Delsarte–Yudin and Cohn–Woo three-point bounds for 63 particles on the sphere S⁵ with the Coulomb repulsion 1/r

N = 63 classical particles lie on the unit sphere in ℝ⁶, and r is the chord between two. The energy E sums 1/r over all 1953 pairs, and E₀ is its minimum.

Bounds are rounded outwards (lower ones down, upper ones up). The percentages that pairs and triples leave or close come from the printed bounds.

With t = x·y = 1 − r²/2, a pair has f(t) = 1/(2 − 2t)^(1/2). The zonal polynomials of S⁵ are P₁ = t, P₂ = (6t² − 1)/5, P₃ = (8t³ − 3t)/5, P₄ = (80t⁴ − 48t² + 3)/35, P₅ = (24t⁵ − 20t³ + 3t)/7, P₆ = (112t⁶ − 120t⁴ + 30t² − 1)/21, … By the addition theorem, each structure factor S_k = 1 + (2/63) Σ_pairs P_k(t) is a sum of squares. For h = Σ c_k P_k,
E = 1984.5 c₀ − 31.5 h(1) + Σ_pairs (f − h) + 31.5 Σ_(k≥1) c_k S_k,
so E₀ ≥ 1984.5 c₀ − 31.5 h(1) if h ≤ f and c₁, c₂, … ≥ 0.

Where should h touch f? The uniform moments are ⟨t^j⟩ = 0, 1/6, 0, 1/16, 0, 1/32, … If S₁ to S_m vanished, a particle's 62 partners would have Σ t^j = 63⟨t^j⟩ − 1 = −1, 19/2, −1, 47/16, −1, 31/32, … up to j = m. Rule m, the Gauss or Radau quadrature for these sums, puts w partners at each root t of a polynomial. As f's derivatives are nonnegative, its Hermite interpolant there is an h ≤ f. Each has c_k ≥ 0, and proves E₀ ≥ 31.5 Σ w f. The last column is the rule's own 1 + Σ w P_(m+1)(t), which no real configuration can make negative. All entries are calculated from the unrounded t and w.
m | polynomial | t (w) | f(t) | lower bound | S_(m+1)
1 | 62t + 1 | −0.016 (62) | 0.7015 | 1369.9 | −11
2 | (t + 1)(122t − 17) | −1 (8.46), 0.139 (53.54) | 0.5000, 0.7622 | 1418.7 | −12
3 | 112t² + 10t − 17 | −0.437 (28.75), 0.348 (33.25) | 0.5899, 0.8754 | 1451.12 | −3.2
4 | (t + 1)(136t² − 14t − 17) | −1 (1.89), −0.306 (33.13), 0.409 (26.98) | 0.5000, 0.6188, 0.9196 | 1457.01 | −2.3
5 | 96t³ + 40t² − 26t − 5 | −0.698 (8.47), −1/6 (31.02), 0.448 (22.51) | 0.5427, 0.6547, 0.9516 | 1459.199 | 1.0
At m = 6 the rule needs w = −6.0 at t = −1. Rule 5 has S₇ = 3.4, S₈ = 0.93, S₉ = −0.79, S₁₀ = 1.2, S₁₁ = 1.5. Imposing S_k ≥ 0 up to k = 20 gives 1459.354.

For an explicit h of degree 5, round the nodes to −0.7, −0.7, −0.15, −0.15, 0.45, 0.45 (doubled where h is tangent). Calculated unrounded and shown to 6 decimals, f's divided differences are
order 0: 0.542326, 0.542326, 0.65938, 0.65938, 0.953463, 0.953463
order 1: 0.159508, 0.212826, 0.286687, 0.490137, 0.866784
order 2: 0.096942, 0.134293, 0.339083, 0.627746
order 3: 0.06791, 0.178078, 0.481104
order 4: 0.095798, 0.263501
order 5: 0.145828
h = 0.542326 + 0.159508(t + 0.7) + 0.096942(t + 0.7)² + 0.06791(t + 0.7)²(t + 0.15) + 0.095798(t + 0.7)²(t + 0.15)² + 0.145828(t + 0.7)²(t + 0.15)²(t − 0.45)
= 0.706807 + 0.349758t + 0.256372t² + 0.255194t³ + 0.278084t⁴ + 0.145828t⁵
= 0.766916 + 0.472799 P₁ + 0.352685 P₂ + 0.235448 P₃ + 0.121662 P₄ + 0.042533 P₅.
Here f − h = (t + 0.7)²(t + 0.15)²(t − 0.45)² f⁽⁶⁾(ξ)/720 ≥ 0, h(1) = 1.99204 and E₀ ≥ 1459.19.

Could real particles follow rule 5? Call its shells A, B, C. The polynomials ℓ_a = Σ ℓ_ak P_k that are 1 on shell a and 0 on the others are 0.1512 − 0.462 P₁ + 1.3695 P₂, 0.4468 − 0.766 P₁ − 2.5532 P₂, 0.402 + 1.228 P₁ + 1.1837 P₂. Sums of their products would be uniform averages, so a pair in shell c, at t, would carry 63 Σ ℓ_ak ℓ_bk P_k(t)/n_k − ℓ_a(1)δ_bc − ℓ_b(1)δ_ac triangles with the other sides a and b, where n_k = 1, 6, 20 counts harmonics. The table uses the unrounded t and ℓ, and takes each triangle on one of its sides.
ab on c | Gram determinant | count
AA on A | −1.14 | 0.03
AB on A | −0.164 | 0.303
AC on A | 0.262 | 7.136
BB on A | 0.419 | 16.171
BC on A | 0.389 | 14.547
CC on A | −0.168 | 0.826
BB on B | 0.907 | 13.873
BC on B | 0.769 | 11.734
CC on B | 0.504 | 6.804
CC on C | 0.578 | 11.821
The count is positive, although a negative determinant forbids the triangle, for AA on A, AB on A and CC on A.

For three distinct particles x, y, z let u = x·y, v = x·z, p = y·z − uv and q = (1 − u²)(1 − v²). The zonal polynomials of the azimuths about x become Q₀ = 1, Q₁ = p, Q₂ = (5p² − q)/4, Q₃ = (7p³ − 3pq)/4, Q₄ = (21p⁴ − 14p²q + q²)/8, Q₅ = (33p⁵ − 30p³q + 5pq²)/8, … Averaged over triples, M_k[i, j] = 61⟨u^i v^j Q_k⟩ + ⟨u^(i+j) (1 − u²)^k⟩ is positive semidefinite, by the same addition theorem, and the Gram determinant requires q ≥ p². A semidefinite program adds this up to total degree D, and interval arithmetic verifies its bound.
D | moments | nearest shells t (w) with w > 0.06, uncertified | lower bound | seconds
10 | 66 | −0.75 (5.7), −0.4 (9.9), −0.11 (24.7), 0.45 (21.7) | no gain | 0.8
12 | 101 | −0.75 (5.7), −0.4 (9.9), −0.17 (0.7), −0.11 (24), 0.45 (21.7) | no gain | 3.7
14 | 146 | …, −0.5 (2.6), −0.35 (8.9), −0.1 (23.1), 0.32 (0.8), 0.46 (21.1) | 1459.379 | 7.1
16 | 203 | …, −0.39 (8.7), −0.18 (12.8), −0.05 (12.8), 0.33 (0.8), 0.46 (20.8) | 1459.413 | 25

The best of 1000 numerical descents has, numerically, 32 kinds of site, with t from −0.863 to 0.582. Its verified energy gives 1459.413 ≤ E₀ ≤ 1459.953. Random positions average 1515.66, so the correlation energy (the amount that the upper bound saves) is 55.71. Pairs alone leave 1.1% of the correlation energy. Triples close 0% of that at D = 10, 0% at D = 12, 4.2% at D = 14 and 9.8% at D = 16, leaving 0.97%.

At D = 16 the gain over pairs (uncertified) falls to 90% without M₀, 32% without M₁, 18% without M₂, 23% without M₃, 66% without M₄ and 52% without M₅. It stays above 95% without q ≥ p². These tests don't cover the other constraints. S₁ to S₉ are 0, 0.00012, 0, 0.0029, 0, 1.3, 2.8, 0.88, 0.051 in the relaxed optimum (where 0 means under 10⁻⁴) and 6.1×10⁻⁹, 0.00013, 0.0012, 0.0075, 0.039, 1.7, 2.3, 0.58, 0.55 in the trial. On the trial, the certificate's slack comes from penalized triangles (22%), M₅ (22%), M₄ (19%), M₃ (16%), M₂ (11%) and smaller terms (10%). No pair's slack can exceed the gap, so interval bounds on it show that a ground state has every r ≥ 0.28.